Testing ten moments of four fermion modes

The c are fermion operators, and n = c†c. Does any state have these means?
  (a) ⟨n₁⟩ = 0.9, ⟨n₂⟩ = 0.3, ⟨n₃⟩ = 0.7, ⟨n₁n₃⟩ = 0.45, ⟨n₁n₄⟩ = 0.2, ⟨n₂n₃⟩ = 0, ⟨n₃n₄⟩ = 0.05, ⟨c†₁c₃⟩ = −0.2, ⟨n₂c†₁c₃⟩ = 0.5, ⟨n₃c†₁c₄⟩ = −0.15
  (b) ⟨n₁⟩ = 0.94, ⟨n₂⟩ = 1, ⟨n₃⟩ = 0.24, ⟨n₁n₃⟩ = 0.24, ⟨n₁n₄⟩ = 0.06, ⟨n₂n₃⟩ = 0.2, ⟨n₃n₄⟩ = 0.1, ⟨c†₁c₃⟩ = 0.4, ⟨n₂c†₁c₃⟩ = −0.4, ⟨n₃c†₁c₄⟩ = 0.2
  (c) ⟨n₁⟩ = 0.52, ⟨n₂⟩ = 0.32, ⟨n₃⟩ = 0.48, ⟨n₁n₃⟩ = 0.16, ⟨n₁n₄⟩ = 0.36, ⟨n₂n₃⟩ = 0.16, ⟨n₃n₄⟩ = 0.16, ⟨c†₁c₃⟩ = −0.24, ⟨n₂c†₁c₃⟩ = 0, ⟨n₃c†₁c₄⟩ = 0.16
  (d) ⟨n₁⟩ = 0.32, ⟨n₂⟩ = 0.68, ⟨n₃⟩ = 0.48, ⟨n₁n₃⟩ = 0.16, ⟨n₁n₄⟩ = 0, ⟨n₂n₃⟩ = 0.16, ⟨n₃n₄⟩ = 0.16, ⟨c†₁c₃⟩ = 0.16, ⟨n₂c†₁c₃⟩ = 0.16, ⟨n₃c†₁c₄⟩ = 0.16

(a) For A = x₁·n₁c₃ + x₂·c†₁c₄c₃ + x₃·n₂c₁ + x₄·n₃c₁ with real x, every state has ⟨A†A + AA†⟩ = xᵀMx ≥ 0 (the T2 condition). Here Mᵢⱼ is the real part of ⟨Oᵢ†Oⱼ + OⱼOᵢ†⟩, for the operators O in A. The given means are real, so the adjoint of each operator has the same mean:
  M₁₁ = ⟨n₁⟩; M₁₂ = ⟨n₃c†₁c₄⟩; M₁₃ = −⟨n₂c†₁c₃⟩; M₁₄ = −⟨c†₁c₃⟩
  M₂₂ = ⟨n₁⟩ − ⟨n₁n₃⟩ − ⟨n₁n₄⟩ + ⟨n₃n₄⟩; M₂₃ = 0; M₂₄ = 0
  M₃₃ = ⟨n₂⟩; M₃₄ = ⟨n₂n₃⟩
  M₄₄ = ⟨n₃⟩
With the given numbers, M = [[0.9, −0.15, −0.5, 0.2], [−0.15, 0.3, 0, 0], [−0.5, 0, 0.3, 0], [0.2, 0, 0, 0.7]]. No principal 2 × 2 minor is negative. Completing squares,
  20xᵀMx = (3/2)(−x₁ + 2x₂)² + (2/3)(−5x₁ + 3x₃)² + (2/7)(2x₁ + 7x₄)² − (55/42)x₁².

The squared forms are independent, so a negative coefficient makes xᵀMx negative for some x, and no state has these means. For example, A = 2n₁c₃ + 3n₂c₁ − n₃c₁ + c†₁c₄c₃ demands 5⟨n₁⟩ + 9⟨n₂⟩ + ⟨n₃⟩ + 4⟨c†₁c₃⟩ − ⟨n₁n₃⟩ − ⟨n₁n₄⟩ − 6⟨n₂n₃⟩ + ⟨n₃n₄⟩ − 12⟨n₂c†₁c₃⟩ + 4⟨n₃c†₁c₄⟩ ≥ 0, but 5·0.9 + 9·0.3 + 0.7 + 4·(−0.2) − 0.45 − 0.2 + 0.05 − 12·0.5 + 4·(−0.15) = −0.1.

(b) With the given numbers, M = [[0.94, 0.2, 0.4, −0.4], [0.2, 0.74, 0, 0], [0.4, 0, 1, 0.2], [−0.4, 0, 0.2, 0.24]]. Completing squares,
  50xᵀMx = (1/37)(10x₁ + 37x₂)² + 2(2x₁ + 5x₃ + x₄)² + (2/5)(−12x₁ + 5x₄)² − (3941/185)x₁².

No state has these means: A = n₁c₃ − n₂c₁ + 2n₃c₁ demands ⟨n₁⟩ + ⟨n₂⟩ + 4⟨n₃⟩ − 4⟨c†₁c₃⟩ − 4⟨n₂n₃⟩ + 2⟨n₂c†₁c₃⟩ ≥ 0, but 0.94 + 1 + 4·0.24 − 4·0.4 − 4·0.2 + 2·(−0.4) = −0.3.

(c) With the given numbers, M = [[0.52, 0.16, 0, 0.24], [0.16, 0.16, 0, 0], [0, 0, 0.32, 0.16], [0.24, 0, 0.16, 0.48]]. Completing squares,
  25xᵀMx = 4(x₁ + x₂)² + 2(2x₃ + x₄)² + (3x₁ + 2x₄)² + 6x₄².

No square has a negative coefficient, which proves nothing by itself. But the means are those of 2|1010⟩ + 3|1001⟩ + 2|0110⟩ + 2|0101⟩ − 2|0011⟩ (created in the order of the modes), of squared norm 25.

(d) With the given numbers, M = [[0.32, 0.16, −0.16, −0.16], [0.16, 0.32, 0, 0], [−0.16, 0, 0.68, 0.16], [−0.16, 0, 0.16, 0.48]]. Completing squares,
  25xᵀMx = 2(x₁ + 2x₂)² + (2/3)(3x₁ − 2x₃ − 2x₄)² + (4/21)(x₃ + 7x₄)² + (99/7)x₃².

The means pass, and are those of −2|1100⟩ + 2|1010⟩ + 2|0110⟩ + 3|0101⟩ − 2|0011⟩, of squared norm 25.